Replacing the long-range repulsion in an acyclic C₁₁H₁₃ radical by a short-range lower bound

The molecule is C₁₁H₁₃, with the SMILES [CH2]C(C=CC=C)=C(C=C)C=C. Its 11 carbons, numbered in that order, have one π orbital each, and the 10 bonds are 1–2–3–4–5–6, 7–8–9, 10–11, 2–7 and 7–10. The Hamiltonian is H = −t Σ hᵢⱼ + U Σ nᵢ↑nᵢ↓ + Σ Vᵢⱼ(nᵢ − 1)(nⱼ − 1), where hᵢⱼ = Σσ (c†ᵢσ cⱼσ + h.c.) hops along a bond. Here t = 2.4 eV and U = 8 eV. The geometry is idealized as flat, with bonds of 1.4 Å and 120° angles; 7–2–3–4, 1–2–7–8, 2–3–4–5, 3–4–5–6, 2–7–8–9 and 2–7–10–11 are trans. The last sum has each pair of atoms once. At r Å apart, Vᵢⱼ is the screened form U/(2√(1 + 0.6117r²)) rounded to 0.01 eV, which at the shortest distances gives 2.70 eV at 1.40 Å, 1.87 eV at 2.42 Å and 1.66 eV at 2.80 Å.

E₀ is the lowest energy of this finite Pariser–Parr–Pople model with 11 π electrons. How much of the repulsion can a short-range model keep, while staying below it as an operator?

Bounds are rounded outwards (lower ones down, upper ones up), and the uniform repulsion W is rounded down. Errors come from the printed numbers.

Up to one-body terms the repulsion is ½Σᵢⱼ Vᵢⱼnᵢnⱼ, with Vᵢᵢ = U. Some of its rows are:
atom 1: 8.00, 2.70, 1.87, 1.66, 1.16, 0.98, 1.87, 1.31, 1.02, 1.66, 1.16
atom 2: 2.70, 8.00, 2.70, 1.87, 1.31, 1.02, 2.70, 1.87, 1.31, 1.87, 1.31
atom 3: 1.87, 2.70, 8.00, 2.70, 1.87, 1.31, 1.87, 1.66, 1.16, 1.31, 1.02
atom 4: 1.66, 1.87, 2.70, 8.00, 2.70, 1.87, 1.31, 1.16, 0.89, 1.02, 0.82
atom 5: 1.16, 1.31, 1.87, 2.70, 8.00, 2.70, 1.02, 0.98, 0.78, 0.82, 0.69
atom 6: 0.98, 1.02, 1.31, 1.87, 2.70, 8.00, 0.82, 0.78, 0.65, 0.69, 0.59

Put xᵢ = nᵢ − 1, so that Σxᵢ = 0; all eigenvalues below are on such neutral vectors. If V − W is positive semidefinite on them, dropping ½x·(V − W)x can only lower the energy. This is Onsager's argument, and it leaves the repulsion W and a one-body potential. The simpler model's ground state, tried in the full H, also gives an upper bound. A uniform on-site W can be as large as V's least eigenvalue, 4.627 eV, whose charge pattern is (0.21, −0.55, 0.31, −0.16, 0.05, −0.02, 0.58, −0.31, 0.09, −0.29, 0.09). With W = 4.62 eV, the dropped term's mean in H's numerical ground state is spread over V's eigenvectors as follows.

eigenvalue v | ⟨x²⟩ along it | ½(v − 4.62)⟨x²⟩
4.627 | 0.5427 | 0.002
4.860 | 0.5270 | 0.063
5.019 | 0.4715 | 0.094
5.068 | 0.4798 | 0.107
5.413 | 0.4393 | 0.174
6.076 | 0.3036 | 0.221
6.351 | 0.1916 | 0.166
7.267 | 0.1083 | 0.143
8.383 | 0.1145 | 0.215
11.275 | 0.0334 | 0.111

A small semidefinite program then chooses, for each of three ranges, a W that is positive semidefinite on neutral vectors and makes that mean nearly least, and V − W ⪰ 0 is checked exactly after rounding. The table has each entry where some W isn't 0.

atom or pair | V | W on-site | W up to one bond | W up to two bonds
1 | 8.00 | 5.57 | 5.88 | 5.72
2 | 8.00 | 4.06 | 5.39 | 5.81
3 | 8.00 | 5.00 | 5.10 | 4.99
4 | 8.00 | 4.65 | 5.26 | 6.37
5 | 8.00 | 4.48 | 5.87 | 7.34
6 | 8.00 | 5.74 | 6.35 | 7.69
7 | 8.00 | 4.61 | 5.43 | 6.33
8 | 8.00 | 4.61 | 5.75 | 6.09
9 | 8.00 | 5.39 | 6.12 | 5.98
10 | 8.00 | 4.59 | 5.85 | 6.01
11 | 8.00 | 5.42 | 6.00 | 6.13
1–2 | 2.70 | 0 | 0.49 | 0.61
2–3 | 2.70 | 0 | 0.32 | 0.36
2–7 | 2.70 | 0 | 0.41 | 0.92
3–4 | 2.70 | 0 | 0.22 | 0.51
4–5 | 2.70 | 0 | 0.39 | 1.63
5–6 | 2.70 | 0 | 0.93 | 2.29
7–8 | 2.70 | 0 | 0.43 | 1.06
7–10 | 2.70 | 0 | 0.47 | 1.03
8–9 | 2.70 | 0 | 0.91 | 0.87
10–11 | 2.70 | 0 | 0.91 | 0.93
1–3 | 1.87 | 0 | 0 | −0.33
1–7 | 1.87 | 0 | 0 | 0.20
2–4 | 1.87 | 0 | 0 | 0.14
2–8 | 1.87 | 0 | 0 | 0.26
2–10 | 1.87 | 0 | 0 | 0.22
3–5 | 1.87 | 0 | 0 | 0.26
3–7 | 1.87 | 0 | 0 | 0.10
4–6 | 1.87 | 0 | 0 | 1.02
7–9 | 1.87 | 0 | 0 | 0.34
7–11 | 1.87 | 0 | 0 | 0.35
8–10 | 1.87 | 0 | 0 | 0.27

Each interacting model's energy is certified by Barta's inequality in Lieb's cone of spin-reflection-positive states, in about 3.1 s. The best determinant found gives −17.304 eV, which is 2.049 eV above the last row's upper bound. Errors are measured from that bound, as shares of this correlation energy.

W | largest eigenvalue of V − W | dropped term's mean in H's state | Σ⟨nᵢ↑nᵢ↓⟩ in the simpler model | E₀ ≥ | E₀ ≤ | lower bound's error
none (Hartree) | 11.28 | 8.717 | 2.69 | −31.038 | −16.241 | 570%
uniform on-site | 6.66 | 1.296 | 1.77 | −20.758 | −19.232 | 69%
on-site | 6.36 | 0.922 | 1.71 | −20.346 | −19.274 | 48%
up to one bond | 4.52 | 0.443 | 1.66 | −19.817 | −19.332 | 23%
up to two bonds | 3.09 | 0.266 | 1.64 | −19.627 | −19.345 | 13%
all of V | 0.00 | 0.000 | 1.61 | −19.354 | −19.353 | –

Cutting V off in the fluctuations x, while keeping the one-body potential, isn't safe. Taking U alone or U and the bonds' Vᵢⱼ as W leaves least eigenvalues of −3.37 and −3.72 eV in V − W, and gives energies of about −15.757 and −19.180 eV, both above E₀.